Josephson array at offset charge 1/4 on the chain with third neighbours: moment bootstrap

On the infinite chain with third neighbours (short bonds join i to i + 1, and long bonds i to i + 3), each site has a phase θ and an integer charge n = −i∂/∂θ. A site has 2 short bonds and 2 long bonds. With ν = n − 1/4 and θ_ij = θ_i − θ_j,
H = ½ Σ ν_i² − 0.2 Σ_short cos θ_ij − 0.1 Σ_long cos θ_ij.
Bound the ground-state energy per site, e.

Bounds and proved ranges are rounded outwards (lower ends down, upper ends up). Gaps come from the rounded bounds.

A first lower bound is an uncertainty relation. Let C + iS = 0.2 Σ_short exp i(θ − θ_j) + 0.1 Σ_long exp i(θ − θ_j) around a site, so that C² + S² ≤ 0.36. For A = ν − i(2/3)S, A†A ≥ 0 reads ν² ≥ (2/3)C − (4/9)S². A site's energy is at least ½ν² − ½C ≥ (2/9)C² − (1/6)C − 0.08, so e ≥ −0.11125. Using instead ν² ≥ 1/16 and C ≤ 0.6 gives −0.26875.

Trial states give the upper bounds 0.0109 from a mean-field product with ⟨n⟩ = 0.16 and |⟨exp iθ⟩| = 0.55; 0.0033 from a product of clusters of 4 sites; 0.0016, −0.0020, −0.0031 and −0.0033 from matrix-product states of bond dimension 2, 4, 8 and 12.

The bootstrap works with the moments of a large periodic lattice's ground state, which stays a ground state when averaged over the space group, complex conjugation and the global phase. Let 1 be a neighbour of site 0 across a short bond and 2 be a neighbour across a long bond, with a prime for another such neighbour, and average over the choices. Products are Weyl-ordered. Then
e = ½⟨ν²⟩ − 0.2⟨cos(θ₀ − θ₁)⟩ − 0.1⟨cos(θ₀ − θ₂)⟩.
Minimizing this under constraints that the ground state obeys gives a lower bound. For any operators O, the matrix ⟨O†O′⟩ is positive (positivity), and ⟨[H, O]⟩ = 0 (stationarity). As no O can lower the energy, the matrix G(O, O′) = ½⟨O†[H, O′] + O′†[H, O]⟩ is positive too (stability). For example,
⟨[H, ν₀ exp i(θ₀ − θ₁)]⟩ = −0.1 − 0.1⟨cos(θ₁ − θ₁′)⟩ − 0.1⟨cos(θ₁ − θ₂)⟩ − ⟨ν₀ν₁ cos(θ₀ − θ₁)⟩ + ⟨ν₀² cos(θ₀ − θ₁)⟩ + 0.1⟨cos(2θ₀ − 2θ₁)⟩ + 0.1⟨cos(2θ₀ − θ₁ − θ₁′)⟩ + 0.1⟨cos(2θ₀ − θ₁ − θ₂)⟩ = 0
⟨[H, ν₀ exp i(θ₀ − θ₂)]⟩ = −0.05 − 0.2⟨cos(θ₁ − θ₂)⟩ − 0.05⟨cos(θ₂ − θ₂′)⟩ − ⟨ν₀ν₂ cos(θ₀ − θ₂)⟩ + ⟨ν₀² cos(θ₀ − θ₂)⟩ + 0.05⟨cos(2θ₀ − 2θ₂)⟩ + 0.2⟨cos(2θ₀ − θ₁ − θ₂)⟩ + 0.05⟨cos(2θ₀ − θ₂ − θ₂′)⟩ = 0
G(exp(iθ), exp(iθ)) = 1/2 + ⟨ν⟩
G(exp(−iθ), exp(−iθ)) = 1/2 − ⟨ν⟩
G(exp i(θ₀ − θ₁), exp i(θ₀ − θ₁)) = 1

The first rung is positivity for the operators 1, ν₀, and ν_j and exp ±iθ_0j for the 4 neighbours j of site 0. Later rungs add stationarity and stability, which grow with the moments in use, and these groups of operators (not counting any that the first rung has):
phases (29 operators): exp iθ within five steps
far (30 operators): ν and exp iθ_ij on bonds with an end within one step
two-step (24 operators): exp iθ_ik for two-step paths ijk that contain site 0
doubles (44 operators): exp 2iθ_ij on bonds at site 0, and exp ±i(θ_ji + θ_jk) for paths ijk that contain site 0
kicks (52 operators): exp iθ_i times 1, ν_i, ν_j or exp iθ_ij, and adjoints, on the same bonds
currents (16 operators): ν_i exp ±iθ_ij there
integers: ⟨O†N(N − 1)O′⟩ is positive for phase factors O, as N = n₀ or n₀ + n_j is a whole number
Each dual certificate is checked in interval arithmetic. Its residual is controlled by a priori bounds from ⟨ν²⟩ ≤ 0.67, which holds because e is at most the energy of n = 0.

Each row keeps the earlier constraints. Where there was a choice, the first column shows the gap that each candidate would leave, and the best was taken. Gaps to −0.0033 are relative to the best trial state's gain over the state n = 0, which is 1/32 + 0.0033 ≈ 0.0346.
gap if added | added | moments | largest matrix | e ≥ | gap | seconds (other candidates excluded)
– | first rung | 26 | 14 | −0.0845 | 235% | 0.01
phases 235%, far 219%, two-step 184%, doubles 163%, kicks 131%, currents 132%, integers 206%, stationarity 235%, stability 235% | kicks | 109 | 26 | −0.0486 | 131% | 0.04
phases 129%, far 131%, two-step 126%, doubles 131%, currents 131%, integers 78%, stationarity 127%, stability 131% | integers | 178 | 26 | −0.0303 | 78% | 0.08
phases 77%, far 77%, two-step 75%, doubles 77%, currents 74%, stationarity 75%, stability 78% | currents | 182 | 30 | −0.0288 | 74% | 0.1
phases 73%, far 63%, two-step 53%, doubles 66%, stationarity 68%, stability 74% | two-step | 532 | 54 | −0.0217 | 53% | 0.3
phases 53%, far 51%, doubles 49%, stationarity 50%, stability 53% | doubles | 913 | 98 | −0.0204 | 49% | 0.8
phases 49%, far 47%, stationarity 44%, stability 49% | stationarity | 913 | 98 | −0.0186 | 44% | 0.9
phases 44%, far 40%, stability 44% | far | 1190 | 128 | −0.0173 | 40% | 2
phases 40%, stability 40% | phases | 1283 | 128 | −0.0173 | 40% | 3
– | stability | 1541 | 128 | −0.0173 | 40% | 3
The last rung has 112 stationarity equations. Its gap is 95% without integers, 63% without currents, 50% without two-step, 47% without stationarity, 47% without doubles, 44% without far and still 40% without any one of stability, phases or kicks.

Some optimal moments of the first and last rungs follow. They are uncertified, and quantities at an optimum use their unrounded values. Extremizing a moment on the last rung, with the energy held below the best trial state's, proves a range for it. A dash marks a first-rung moment that isn't in e.
moment | first rung | last rung | proved range
⟨ν⟩ | – | −0.12 | −0.24 to 0.08
⟨ν²⟩ | 0.11 | 0.20 | 0.12 to 0.29
⟨cos(θ₀ − θ₁)⟩ | 0.47 | 0.41 | 0.22 to 0.51
⟨cos(θ₀ − θ₂)⟩ | 0.46 | 0.37 | 0.13 to 0.48
⟨ν₀ν₁⟩ | – | −0.03 | −0.13 to 0.04
⟨cos(2θ₀ − 2θ₁)⟩ | – | 0.03 | −0.04 to 0.10
The mean charge ⟨n⟩ = ⟨ν⟩ + 1/4 is strictly between 0 and 1, which excludes a Mott insulator of integer filling. In all, −0.0173 ≤ e ≤ −0.0033.

With kicks, integers, currents, two-step and doubles added, at other Josephson couplings:
factor | e ≥ | trial state's e | ⟨ν⟩
1/4 | 0.029630 | 0.029677 | −0.2502 to −0.2490
1/2 | 0.0235 | 0.0249 | −0.253 to −0.205
2 | −0.172 | −0.144 | −0.25 to 0.21
4 | −0.556 | −0.527 | −0.24 to 0.24